The mixture A₄B₄C₃ in a three-dimensional trap, with Coulomb forces

Four bosons A of mass 2, four bosons B of mass 3 and three bosons C of mass 6 move in ℝ³, each with p²/2m + ½mx² (ħ = ω = 1). A pair at distance r has V = 0.25/r for AA, V = 0.25/r for AB, V = 0.75/r for AC, V = 0.25/r for BB, V = 0.75/r for BC and V = 2.25/r for CC. E is the ground-state energy.

Bounds, including those on the pairs' levels, are rounded outwards (lower ones down, upper ones up). The gap and its percentage come from the printed numbers.

The total mass is 8 + 12 + 18 = 38. Post's identity makes H − 3/2 a sum of pair terms ½wp² + ½kr² + V, with k = mm′/38 and w = (m + m′)²/(38mm′). Bazley's projection certifies their levels.
pair | number | k | w | √(wk) | first order | level ≥
AA | 6 | 2/19 | 2/19 | 0.10526 | 0.1579 + 0.2821 | 0.3791
AB | 16 | 3/19 | 25/228 | 0.1316 | 0.1974 + 0.3090 | 0.4453
AC | 12 | 6/19 | 8/57 | 0.2105 | 0.3158 + 1.0365 | 1.0340
BB | 6 | 9/38 | 2/19 | 0.15789 | 0.2368 + 0.3455 | 0.5173
BC | 12 | 9/19 | 9/76 | 0.23684 | 0.3553 + 1.1968 | 1.1797
CC | 3 | 18/19 | 2/19 | 0.3158 | 0.4737 + 4.3974 | 2.8091
So E ≥ 1.5 + 6 × 0.3791 + 16 × 0.4453 + 12 × 1.0340 + 6 × 0.5173 + 12 × 1.1797 + 3 × 2.8091 = 48.9949.

The internal kinetic energy of A₄, B₄ and C₃ can be reshared, since any normalized mix of pᵢ − P/N, pⱼ − P′/N′ and two species' relative momentum is conjugate to r, with P and P′ their total momenta. A share s from N bosons of total mass M gives like pairs w = 4s/M, and n unlike pairs √w = Σ√(s(N − 1)²/Mn) + √((M + M′)²/38MM′n). A gives 0.22 (was 4/19) to AA, 0.34 (was 6/19) to AB and 0.44 (was 9/19) to AC; B gives 0.23 (was 4/19) to AB, 0.35 (was 6/19) to BB and 0.42 (was 9/19) to BC; C gives 0.22 (was 4/19) to AC, 0.33 (was 6/19) to BC and 0.45 (was 9/19) to CC (1.2 s to optimize).
pair | w, rounded down | √(wk) | first order | level ≥
AA | 0.22 × 1/2 ≥ 0.11000 | 0.1076 | 0.1614 + 0.2790 | 0.3815
AB | [√(0.34 × 9/128) + √(0.23 × 3/64) + √(25/3648)]² ≥ 0.11643 | 0.1356 | 0.2034 + 0.3044 | 0.4494
AC | [√(0.44 × 3/32) + √(0.22 × 1/54) + √(169/16416)]² ≥ 0.13571 | 0.2070 | 0.3105 + 1.0452 | 1.0307
BB | 0.35 × 1/3 ≥ 0.11666 | 0.1662 | 0.2493 + 0.3367 | 0.5260
BC | [√(0.42 × 1/16) + √(0.33 × 1/54) + √(25/2736)]² ≥ 0.11274 | 0.23109 | 0.3466 + 1.2116 | 1.1743
CC | 0.45 × 2/9 ≥ 0.10000 | 0.3078 | 0.4617 + 4.4542 | 2.8018
Now E ≥ 1.5 + 6 × 0.3815 + 16 × 0.4494 + 12 × 1.0307 + 6 × 0.5260 + 12 × 1.1743 + 3 × 2.8018 = 49.0008.

From above take exp(−½Σar²), with a = 0.064 for AA, 0.1 for AB, 0.12 for AC, 0.16 for BB, 0.19 for BC and 0.058 for CC. A pair has ⟨r²⟩ = (3/2)R and ⟨1/r⟩ = 2/√(πR), where R is its resistance in a network of conductances a. Modes within A have stiffness 4 × 0.064 + 4 × 0.1 + 3 × 0.12 = 1.016, within B have stiffness 4 × 0.1 + 4 × 0.16 + 3 × 0.19 = 1.61 and within C have stiffness 4 × 0.12 + 4 × 0.19 + 3 × 0.058 = 1.414. Energies are rounded up.
pair | R | (3/4)a(1/m + 1/m′) | (3/4)kR | ⟨V⟩ | all such pairs
AA | 2/1.016 ≈ 1.969 | 0.0480 | 0.1555 | 0.2011 | 2.4276
AB | (3/4)/1.016 + (3/4)/1.61 + 1/2.483 ≈ 1.6068 | 0.0625 | 0.1903 | 0.2226 | 7.6064
AC | (3/4)/1.016 + (2/3)/1.414 + 1/2.380 ≈ 1.6298 | 0.0600 | 0.3861 | 0.6630 | 13.3092
BB | 2/1.61 ≈ 1.242 | 0.0800 | 0.2207 | 0.2532 | 3.3234
BC | (3/4)/1.61 + (2/3)/1.414 + 1/3.038 ≈ 1.2665 | 0.0713 | 0.4500 | 0.7520 | 15.2796
CC | 2/1.414 ≈ 1.4144 | 0.0145 | 1.0050 | 2.1348 | 9.4629
With the centre of mass, E ≤ 52.9091.

So 49.0008 ≤ E ≤ 52.9091. The gap 3.9083 is 13% of the trial state's Σ|⟨V⟩| = 29.7, and resharing gained little. Gaussians of the unrounded widths overshoot the reshared levels by totals of 0.1021 for AA, 0.2855 for AB, 0.9702 for AC, 0.1100 for BB, 1.1335 for BC and 1.1731 for CC, leaving 0.1339 for the trial state's extra kinetic energy and rounding.

Scaling every V gives:
V for AB | A's share to AB | Post | reshared | upper
0.05/r | 0.35 | 25.011 | 25.028 | 25.442
1/r | 0.32 | 106.934 | 106.932 | 123.073